Frustrating spins 1/2 on an 8-site fragment of the face-centred cubic lattice

All 8 sites have spin s = 1/2. H = Σ J Sᵢ·Sⱼ over 10 bonds:
J = 1 on 1–2, 1–3, 2–6, 3–4, 4–5, 4–7, 5–6, 6–8
J = x on 2–5, 3–5
As x rises from 0, bound the first point x* at which the ground state's total spin changes.

Bounds are rounded outwards (lower ones down, upper ones up), and the intercepts and slopes of the states' lines are rounded up. Percentages come from the printed bounds.

Write H = A + xB. For x ≤ 0, Lieb–Mattis applies to the sublattices {1,4,6} and {2,3,5,7,8}, of spins 3×1/2 = 3/2 and 5×1/2 = 5/2, so S = 1. Let E be the lowest energy with S = 1, and F that of the other 4 sectors. Certified diagonalization (<0.1 s) gives, at x = 0:
S | multiplets | energy ≥ | slope ⟨B⟩ ≤
0 | 14 | −2.963 | 0.407
1 | 28 | −3.322 | 0.397
2 | 20 | −2.223 | 0.430
3 | 7 | −0.299 | 0.486
4 | 1 | 1.999 | 0.501

Split B into solvable pieces, with S(…) summing spins:
  S₅·S(2,3) ≥ −(1/2)×(1 + 1) = −1
So B ≥ −1. By Weyl, F ≥ −2.963 − x while E's state at x = 0 gives E ≤ −3.321 + 0.397x, so x* ≥ 0.358/1.397 ≥ 0.256.

E and F are concave, so they lie above their chords and below their states' lines ⟨A⟩ + x⟨B⟩. The spin holds while one of E's lines is under F's chords, and has changed once one of F's lines is under E's chords. A coarse scan first finds the spin changed at x = 1, so start there.
x = 1: E ≥ −3.035 with line −3.104 + 0.07x, and F ≥ −3.598 (S = 0) with line −2.635 − 0.962x.
  −3.321 + 0.397x minus F's chord is −0.358 at 0 and 0.674 at 1, so x* ≥ 1×0.358/1.032 ≥ 0.34.
  −2.635 − 0.962x minus E's chord is 0.687 at 0 and −0.562 at 1, so x* ≤ 1×0.687/1.249 ≤ 0.56.
x = 0.5: E ≥ −3.141 with line −3.296 + 0.312x, and F ≥ −3.125 (S = 0) with line −2.663 − 0.922x.
  [0, 0.5] is safe: at worst, at 0.5, −3.140 < −3.125.
  −3.296 + 0.312x minus F's chord is −0.015 at 0.5 and 0.614 at 1, so x* ≥ 0.5 + 0.5×0.015/0.629 ≥ 0.5119.
  −2.663 − 0.922x minus E's chord is 0.017 at 0.5 and −0.55 at 1, so x* ≤ 0.5 + 0.5×0.017/0.567 ≤ 0.5150.
x = 0.517: E ≥ −3.1357 with line −3.2945 + 0.3073x, and F ≥ −3.1402 (S = 0) with line −2.6621 − 0.9245x.
  −3.2945 + 0.3073x minus F's chord is −0.01585 at 0.5 and 0.0045741 at 0.517, so x* ≥ 0.5 + 0.017×0.01585/0.0204241 ≥ 0.5131.
  −2.6621 − 0.9245x minus E's chord is 0.01665 at 0.5 and −0.0043665 at 0.517, so x* ≤ 0.5 + 0.017×0.01665/0.0210165 ≤ 0.5135.

So 0.5131 ≤ x* ≤ 0.5135. The width is 0.078% of the lower end, and Weyl's bound reached 50% of that end. Classical spins start to cant near 0.500. Further diagonalization finds a ground state with S = 0 at x = 0.515, 1, 1.5, 2, 3, 5 and 10.